Lower bounds from smaller clusters, for charges (+3, +1, −1, −3) of masses (1, 1, 1, 1)

Four point charges move in continuous three-dimensional space, with H = Σ pᵢ²/2mᵢ + Σᵢ<ⱼ qᵢqⱼ/rᵢⱼ and ħ = 1. Particles 1 to 4 have charges +3, +1, −1, −3 and masses 1, 1, 1, 1. E is the bottom of the spectrum, at zero total momentum. Labels such as 13 name groups of particles. Bound E by splitting H.

Bounds are rounded outwards (lower ones down, upper ones up). Gaps, and percentages of them, come from the printed numbers.

If H is split into pieces, E is at least the sum of their ground energies. An attraction −g/r with kinetic energy νk²/2, where the momentum k is conjugate to the separation, has the ground energy −g²/(2ν). An isolated pair has ν = 1/mᵢ + 1/mⱼ:
attracting pairs | g | ν | energy alone
13, 24 | 3 | 2 | −2.25
14 | 9 | 2 | −20.25
23 | 1 | 2 | −0.25

Drop the repulsions (12, 34) and divide each particle's kinetic energy equally among its attractions. Rounded down, the pairs get ν₁₃ = ν₁₄ = ν₂₃ = ν₂₄ = 1, so E ≥ −½[2 × 9/1 + 81/1 + 1/1] = −50.000. Better, particle 1 gives all to 14; 2 gives 0.14 to 23 and 0.86 to 24; 3 gives 0.86 to 13 and 0.14 to 23; 4 gives all to 14. Then ν₁₃ = ν₂₄ = 0.86; ν₁₄ = 2; ν₂₃ = 0.28, and E ≥ −½[2 × 9/0.86 + 81/2 + 1/0.28] ≥ −32.501.

At zero total momentum p₁ can be eliminated, and any combination Σcₙpₙ with cⱼ − cᵢ = 1 (and c₁ = 0) is conjugate to the separation of i and j. A semidefinite program picks
k₁₃ = 0.29p₂ + p₃ + 0.1p₄, ν₁₃ = 1.404
k₁₄ = 0.55p₂ + 0.45p₃ + p₄, ν₁₄ = 1.966
k₂₃ = −0.51p₂ + 0.49p₃ − 0.01p₄, ν₂₃ = 0.561
k₂₄ = −0.9p₂ − 0.19p₃ + 0.1p₄, ν₂₄ = 1.404
To three decimals, Σνk² is 1.996p₂² + 1.987p₃² + 1.994p₄² + 1.987p₂·p₃ + 1.997p₂·p₄ + 1.991p₃·p₄, and twice the kinetic energy is 2p₂² + 2p₃² + 2p₄² + 2p₂·p₃ + 2p₂·p₄ + 2p₃·p₄. Unrounded, the latter minus the former is positive semidefinite. So E ≥ −½[2 × 9/1.404 + 81/1.966 + 1/0.561] ≥ −27.902.

A triple can also keep part of a repulsion. Each takes a positive part of the kinetic form, which fixes its three ν (rounded here, with their shares of the isolated values; the rest of each is spent in triples that lack that pair). Its energy is at least inf (hφ)/φ for its Hamiltonian h and any φ > 0 (Barta). Here log φ is a polynomial of 255 terms in compactified distances, and Bernstein expansions verify the infimum. With optimized shares:
234 (and likewise 123): potential −0.5/r₂₃ − 0.09/r₂₄ + 0.09/r₃₄, with ν₂₃ = 1.0000 (50%), ν₂₄ = 0.4940 (25%), ν₃₄ = 0.1837 (9.2%). Its pair 23 alone would have −0.1250, and the triple is above −0.1252.
134 (and likewise 124): potential −2.91/r₁₃ − 4.5/r₁₄ + 2.91/r₃₄, with ν₁₃ = 1.0022 (50%), ν₁₄ = 1.0000 (50%), ν₃₄ = 0.3199 (16%). Its pair 14 alone would have −10.13, and the triple is above −10.1426.
So E ≥ −2 × 0.1252 − 2 × 10.1426 ≥ −20.536.

From above, the separately calculated fragments 14 + 23 give E ≤ −20.500, which 200 correlated Gaussians don't improve. Relative to that energy:
pieces | E ≥ | gap | seconds
pairs, equal shares | −50.000 | 144% | –
pairs, tuned shares | −32.501 | 59% | –
pairs, mixed momenta | −27.902 | 36% | 0.02
triples | −20.536 | 0.18% | 23
Thus −20.536 ≤ E ≤ −20.500, from the row for triples. Triples close 99.5% of the gap that pairs leave.

The rest is uncertified. The triples' own trial energies add up to −20.500, so all of their gap could come from bounding them, and not from the splitting. With the repulsions dropped, the best triples would give about −27.6. The last column is the loss, relative to |E|, of the best splitting without that triple and its copies.
triple | loss without it
234 (×2) | under 0.5%
134 (×2) | 28%